Ising three-leg ladder, with J₁, J₂, J₃, J₄ and h

Each cell of an infinite three-leg ladder has spins a, b and c, each ±1. A prime marks a spin of the previous cell. The energy is the sum over cells of w = J₁(ab + bc) + J₂(aa′ + cc′) + J₃bb′ + J₄(aba′b′ + bcb′c′) − h(a + b + c). Bound the least energy per cell, E₀, over all sequences, for (J₁, J₂, J₃, J₄, h) = (2, 1, 2, −2, 1), (−4, 3, 2, 3, 1) and (1, 1, 1, 2, 2).

A sequence is a walk v → v′ on 8 states, the last cell, and w(x) is the cost of appending x. For any function u, u(v′) − u(v) telescopes, so E₀ ≥ min [w + u(v′) − u(v)] over all steps. Any cycle's mean cost is an upper bound, and the best u reaches the minimum mean cycle.

For (2, 1, 2, −2, 1), no step is cheaper than appending +−+ to −+−, so E₀ ≥ −4 − 2 − 2 − 4 − 1 = −13. Howard's policy iteration chooses one step p from each state, at first the cheapest. It keeps the best cycle, reroutes the states that miss it, and solves u(v) = w − (cycle mean) + u(v′) along p. The next round takes the steps of least w + u(v′). The table gives each round's p, after rerouting, and its u.

v | w(+++) | w(++−) | w(+−+) | w(+−−) | w(−++) | w(−+−) | w(−−+) | w(−−−) | p₁ | u₁ | p₂ | u₂
+++ | 1 | 1 | −1 | −1 | 1 | 1 | −1 | −1 | +−+ | 11 | +−+ | 11
++− | 3 | −1 | −7 | 5 | 3 | −1 | −7 | 5 | +−+ | 5 | +−+ | 5
+−+ | 5 | −3 | −5 | 3 | −3 | −11 | 3 | 11 | −+− | 0 | −+− | 0
+−− | −1 | 3 | −3 | 1 | −9 | −5 | 5 | 9 | −++ | 8 | −+− | 6
−++ | 3 | 3 | −7 | −7 | −1 | −1 | 5 | 5 | +−+ | 5 | +−+ | 5
−+− | 5 | 1 | −13 | −1 | 1 | −3 | −1 | 11 | +−+ | −1 | +−+ | −1
−−+ | −1 | −9 | −3 | 5 | 3 | −5 | 1 | 9 | ++− | 8 | −+− | 6
−−− | −7 | −3 | −1 | 3 | −3 | 1 | 3 | 7 | +++ | 16 | +−+ | 11

Gaps are relative to the full range of the energy per cell, from the minimum to the maximum mean cycle, 19.
Round 1: repeating (−+− +−+) gives E₀ ≤ −12. The worst step, −−− → +−+, gives E₀ ≥ −1 − 16 = −17, a gap of 26%.
Round 2: repeating (−+− +−+) gives E₀ ≤ −12. Take u = u₂. Then no excess Δ = w + u(v′) − u(v) + 12 is negative:

v | u | Δ(+++) | Δ(++−) | Δ(+−+) | Δ(+−−) | Δ(−++) | Δ(−+−) | Δ(−−+) | Δ(−−−)
+++ | 11 | 13 | 7 | 0 | 6 | 7 | 1 | 6 | 11
++− | 5 | 21 | 11 | 0 | 18 | 15 | 5 | 6 | 23
+−+ | 0 | 28 | 14 | 7 | 21 | 14 | 0 | 21 | 34
+−− | 6 | 16 | 14 | 3 | 13 | 2 | 0 | 17 | 26
−++ | 5 | 21 | 15 | 0 | 6 | 11 | 5 | 18 | 23
−+− | −1 | 29 | 19 | 0 | 18 | 19 | 9 | 18 | 35
−−+ | 6 | 16 | 2 | 3 | 17 | 14 | 0 | 13 | 26
−−− | 11 | 5 | 3 | 0 | 10 | 3 | 1 | 10 | 19

Δ vanishes along −+− → +−+ → −+−, which repeats (+−+ −+−), so E₀ = 2J₄ − 2J₁ − 2J₂ − J₃ = −12. No other cycle ties. A cheapest fault, …(+−+ −+−) +−+ +−+ −+− (+−+ −+−)…, pays 7 on +−+ → +−+. Now vary h ≥ 0 alone. As E₀ is concave, certificates at the crossings and limits (not shown) prove the whole table.

a ground state | E₀ | range
(+−+ −+−) | −12 | 0 ≤ h ≤ 16/3
(+++) | 4 − 3h | h ≥ 16/3

For (−4, 3, 2, 3, 1), no step is cheaper than appending +++ to −+−, so E₀ ≥ −8 − 6 + 2 − 6 − 3 = −21.

v | w(+++) | w(++−) | w(+−+) | w(+−−) | w(−++) | w(−+−) | w(−−+) | w(−−−) | p₁ | u₁ | p₂ | u₂
+++ | 3 | 1 | 5 | −1 | 1 | −1 | −1 | −7 | −−− | 12 | −−− | 12
++− | −9 | 13 | 5 | −1 | −11 | 11 | −1 | −7 | −++ | 0 | −++ | 0
+−+ | −13 | −3 | 21 | 3 | −3 | 7 | 3 | −15 | ++− | 8 | −−− | 4
+−− | −13 | −3 | 9 | 15 | −3 | 7 | −9 | −3 | ++− | 8 | ++− | 8
−++ | −9 | −11 | 5 | −1 | 13 | 11 | −1 | −7 | ++− | 0 | ++− | 0
−+− | −21 | 1 | 5 | −1 | 1 | 23 | −1 | −7 | +++ | 2 | +++ | 2
−−+ | −13 | −3 | 9 | −9 | −3 | 7 | 15 | −3 | ++− | 8 | ++− | 8
−−− | −13 | −3 | −3 | 3 | −3 | 7 | 3 | 9 | ++− | 8 | ++− | 8

Gaps are relative to the full range, 34.
Round 1: repeating (−++ ++−) gives E₀ ≤ −11. The worst step, +−+ → −−−, gives E₀ ≥ −15 + 8 − 8 = −15, a gap of 12%.
Round 2: repeating (−++ ++−) gives E₀ ≤ −11. Take u = u₂. Then no excess Δ = w + u(v′) − u(v) + 11 is negative:

v | u | Δ(+++) | Δ(++−) | Δ(+−+) | Δ(+−−) | Δ(−++) | Δ(−+−) | Δ(−−+) | Δ(−−−)
+++ | 12 | 14 | 0 | 8 | 6 | 0 | 0 | 6 | 0
++− | 0 | 14 | 24 | 20 | 18 | 0 | 24 | 18 | 12
+−+ | 4 | 6 | 4 | 32 | 18 | 4 | 16 | 18 | 0
+−− | 8 | 2 | 0 | 16 | 26 | 0 | 12 | 2 | 8
−++ | 0 | 14 | 0 | 20 | 18 | 24 | 24 | 18 | 12
−+− | 2 | 0 | 10 | 18 | 16 | 10 | 34 | 16 | 10
−−+ | 8 | 2 | 0 | 16 | 2 | 0 | 12 | 26 | 8
−−− | 8 | 2 | 0 | 4 | 14 | 0 | 12 | 14 | 20

Δ vanishes along −+− → +++ → −+−, which repeats (+++ −+−), so E₀ = J₃ − 2J₂ − 2J₄ − h = −11. The only other such cycle, (++− −++), shares no state with it, so there is no residual entropy. Now vary h ≥ 0 alone.

a ground state | E₀ | range
(+++ −+−) | −10 − h | 0 ≤ h ≤ 8
(+++) | 6 − 3h | h ≥ 8

For (1, 1, 1, 2, 2), no step is cheaper than appending +++ to −+−, so E₀ ≥ 2 − 2 + 1 − 4 − 6 = −9.

v | w(+++) | w(++−) | w(+−+) | w(+−−) | w(−++) | w(−+−) | w(−−+) | w(−−−) | p₁ | u₁
+++ | 3 | −1 | −7 | 1 | −1 | −5 | 1 | 9 | +−+ | 0
++− | −3 | 5 | −5 | −1 | −7 | 1 | 3 | 7 | +−+ | 2
+−+ | −7 | −3 | 3 | 3 | −3 | 1 | 3 | 3 | +++ | 0
+−− | −5 | −5 | −3 | 9 | −1 | −1 | −3 | 9 | +++ | 2
−++ | −3 | −7 | −5 | 3 | 5 | 1 | −1 | 7 | ++− | 2
−+− | −9 | −1 | −3 | 1 | −1 | 7 | 1 | 5 | +++ | −2
−−+ | −5 | −1 | −3 | −3 | −5 | −1 | 9 | 9 | +++ | 2
−−− | −3 | −3 | −9 | 3 | −3 | −3 | 3 | 15 | +−+ | −2

Round 1: repeating (+−+ +++) gives E₀ ≤ −7. Take u = u₁. Then no excess Δ = w + u(v′) − u(v) + 7 is negative:

v | u | Δ(+++) | Δ(++−) | Δ(+−+) | Δ(+−−) | Δ(−++) | Δ(−+−) | Δ(−−+) | Δ(−−−)
+++ | 0 | 10 | 8 | 0 | 10 | 8 | 0 | 10 | 14
++− | 2 | 2 | 12 | 0 | 6 | 0 | 4 | 10 | 10
+−+ | 0 | 0 | 6 | 10 | 12 | 6 | 6 | 12 | 8
+−− | 2 | 0 | 2 | 2 | 16 | 6 | 2 | 4 | 12
−++ | 2 | 2 | 0 | 0 | 10 | 12 | 4 | 6 | 10
−+− | −2 | 0 | 10 | 6 | 12 | 10 | 14 | 12 | 12
−−+ | 2 | 0 | 6 | 2 | 4 | 2 | 2 | 16 | 12
−−− | −2 | 6 | 8 | 0 | 14 | 8 | 4 | 14 | 22

Δ vanishes along +−+ → +++ → +−+, which repeats (+++ +−+), so E₀ = 2J₂ − J₃ − 2J₄ − 2h = −7. Other cycles, such as (+++ −+−) and (++− −++), have no excess either. In all, 6 steps on 5 states lie on such cycles. The largest eigenvalue of their adjacency matrix is the root 1.4142 of x² − 2, whose logarithm, 0.347, is the residual entropy per cell. Now vary h ≥ 0 alone.

a ground state | E₀ | range
(+++ −+−) | −5 − h | 0 ≤ h ≤ 2
(+++ +−+) | −3 − 2h | 2 ≤ h ≤ 12
(+++) | 9 − 3h | h ≥ 12